A moment bootstrap for the t–J model on the Bernal stack of honeycomb lattices at n = 1/4

Spin-½ electrons move on an infinite three-dimensional lattice with sites A, B, C and D in each cell, and the operators c are projected so that no site is doubly occupied. Each cell's bonds, with the far end's cell offset in brackets, are of two types:
  α (in the layers): A–B, C–D, B–A(1,0,0), D–C(1,0,0), B–A(0,1,0), D–C(0,1,0)
  β (between layers): B–C, C–B(0,0,1)
Coordination numbers are 3 for A and D, and 5 for B and C.

  H = Σ_bonds [−t T_ij + J(S_i·S_j − (1/4) n_i n_j)],

with T_ij = Σ_σ (c†_iσ c_jσ + h.c.), n_i = n_i↑ + n_i↓ and S_i the spin at i. Here t = 1 and J = 0.2. There are n = 1/4 electrons per site, or 1 per cell, and e is the ground-state energy per site. Which families of operators raise the lower bound on e most?

Bounds on e are rounded outwards (lower ones down, upper ones up). Gaps and percentages come from the rounded bounds.

For any operators O_a, the matrix ⟨O_a† O_b⟩ is positive semidefinite. The expectation values (moments) of a ground state averaged over the symmetries of H obey this. So the least energy of all symmetric moments that do, and that have the given density, is a lower bound, which a sum of squares certifies. Sites are named by position, so B100 is site B of cell (1,0,0). The equations of motion
  [c↑(A110), H] = −[c↑(B010) + c↑(B100) + c↑(B110)] − 0.05 [n(B010) + n(B100) + n(B110)] c↑(A110) + 0.1([S(B010) + S(B100) + S(B110)]·σ c(A110))↑ + 0.5 n(A110) [c↑(B010) + c↑(B100) + c↑(B110)] − (S(A110)·σ [c(B010) + c(B100) + c(B110)])↑,
  [c↑(B001), H] = −[c↑(C000) + c↑(A001) + c↑(C001) + c↑(A011) + c↑(A101)] − 0.05 [n(C000) + n(A001) + n(C001) + n(A011) + n(A101)] c↑(B001) + 0.1([S(C000) + S(A001) + S(C001) + S(A011) + S(A101)]·σ c(B001))↑ + 0.5 n(B001) [c↑(C000) + c↑(A001) + c↑(C001) + c↑(A011) + c↑(A101)] − (S(B001)·σ [c(C000) + c(A001) + c(C001) + c(A011) + c(A101)])↑
suggest which O to try, with σ the Pauli matrices.

Positive density matrices on single bonds, kept throughout, give e ≥ −1.0406. At that optimum the amplitudes g = ⟨c†_i↑ c_j↑⟩ around site B have Σg² = 3 × 0.1186² + 2 × 0.1645² ≈ 0.096, within Pauli's limit ⟨n↑⟩(1 − ⟨n↑⟩) = 0.1645 × 0.8355 ≈ 0.137. Operators are taken from windows: those of radius 0 to 2, counted in bonds, around the sites B000 A010 B010 A100 B100 A110 hold 6, 18 and 56 sites. Taking as O every c_i and c†_i in the largest window gives −0.7997. That optimum has Σg² = 3 × 0.089² + 2 × 0.119² ≈ 0.052. The site is empty, spin up or spin down with probabilities 0.680, 0.160 and 0.160, and Cauchy–Schwarz limits Σg² to 0.680 × 0.160 ≈ 0.109. With windows of radius 0, 1 and 2 this bound is −1.0406, −0.8539 and −0.7997.

Upper bounds come from trial states. Uncorrelated sites, filled at random, have energy −0.00625. A Fermi sea with one fixed spin direction on each site (a net spin of 0.12 per site) gives e ≤ −0.6393. Separate rods holding 3/4 of the bonds, in matrix-product states of bond dimension 50, give e ≤ −0.5679. A gap is the distance from a lower bound to −0.6393, relative to the energy −0.00625 + 0.6393 ≈ 0.6331 gained over the uncorrelated sites.

Each round now tries every remaining family and keeps the best. One-site operators fill the window of radius 2, and the others that of radius 1, which has 18 bonds. Here a pair i, j is a bond; l is two bonds from i; ñ_i = n_i − 2/3. Adjoints and all spin components are included. The 5-site ρ is the density matrix of the sites A000 B000 C000 A010 A100. A ground state also has ⟨[H, O]⟩ = 0, which is tried for number-conserving O of low degree whose equation needs no new moments. Trials above a size limit were skipped. Each entry is the rise of the rounded lower bound, in percent of the distance 0.1604 from −0.7997 to the upper bound, and 0 stands for anything under 0.05.
family | new moments at first | round 1 | round 2 | round 3 | round 4
{n_i, S_i, c†_i c_j} | 290 | 3.2 | 4.4 | not tried | not tried
c_i c_j | 36 | 0 | 0 | 0 | 0
ñ_i c_j | 175 | 11.1 | 5.6 | not tried | not tried
S_i c_j | 229 | 28.9 | kept | kept | kept
ñ_i ñ_j | 22 | 0 | 0 | 0 | 0
c†_i c_l | 302 | 0 | 0 | not tried | not tried
c_i c_l | 186 | 0 | 0 | 0.1 | not tried
S_i c_l | 785 | 2.6 | 5.7 | kept | kept
5-site ρ | 133 | 8.3 | 2.9 | 1.9 | kept
⟨[H, O]⟩ = 0 | 0 | no equations | no equations | 0 | 0.2
Once S_i c_j is in, the gain from S_i c_l grows from 2.6% to 5.7%.

In the ladder each row adds to those above it. The last columns are some uncertified means at one optimum. Sums and limits use their unrounded values.
added | moments | largest matrix | seconds for this solve alone | lower bound | gap | T_ij on α | S_i·S_j on α | n_i n_j on α | T_ij on β | S_i·S_j on β | Σg² | its Cauchy–Schwarz limit
bonds only | 8 | 2 | <0.1 | −1.0406 | 63% | 0.474 | 0.000 | 0.000 | 0.658 | 0.000 | 0.096 | 0.110
c_i | 62 | 56 | 0.1 | −0.7997 | 25% | 0.358 | −0.044 | 0.058 | 0.475 | −0.062 | 0.052 | 0.109
S_i c_j | 291 | 92 | 0.6 | −0.7533 | 18% | 0.359 | −0.001 | 0.053 | 0.419 | 0.002 | 0.046 | 0.107
S_i c_l | 1461 | 182 | 16 | −0.7442 | 17% | 0.347 | −0.006 | 0.060 | 0.428 | −0.012 | 0.046 | 0.108
5-site ρ | 1556 | 182 | 17 | −0.7411 | 16% | 0.346 | −0.006 | 0.038 | 0.430 | −0.011 | 0.046 | 0.108
⟨[H, O]⟩ = 0 | 1556 | 182 | 25 | −0.7408 | 16% | 0.344 | −0.006 | 0.039 | 0.435 | −0.011 | 0.046 | 0.109

From the bound −0.7408 after round 4, leaving out c_i costs 0.2281; S_i c_j costs 0.0370; S_i c_l costs 0.0078; 5-site ρ costs 0.0034; ⟨[H, O]⟩ = 0 costs 0.0003.

The gap 0.1015 of the best bound splits among the terms of H by the difference of their uncertified means:
term | coefficient per site | mean in the bound | in the best trial state | part of the gap
T_ij on α bonds | −1.5 | 0.3444 | 0.2998 | 0.0669
S_i·S_j on α bonds | 0.3 | −0.0056 | 0.0087 | 0.0043
n_i n_j on α bonds | −0.075 | 0.0392 | 0.0348 | 0.0003
T_ij on β bonds | −0.5 | 0.4350 | 0.3793 | 0.0279
S_i·S_j on β bonds | 0.1 | −0.0113 | 0.0169 | 0.0028
n_i n_j on β bonds | −0.025 | 0.0377 | 0.0678 | −0.0008
These approximate parts add up to 0.1014.

Result: −0.7408 ≤ e ≤ −0.6393, a gap of 16%.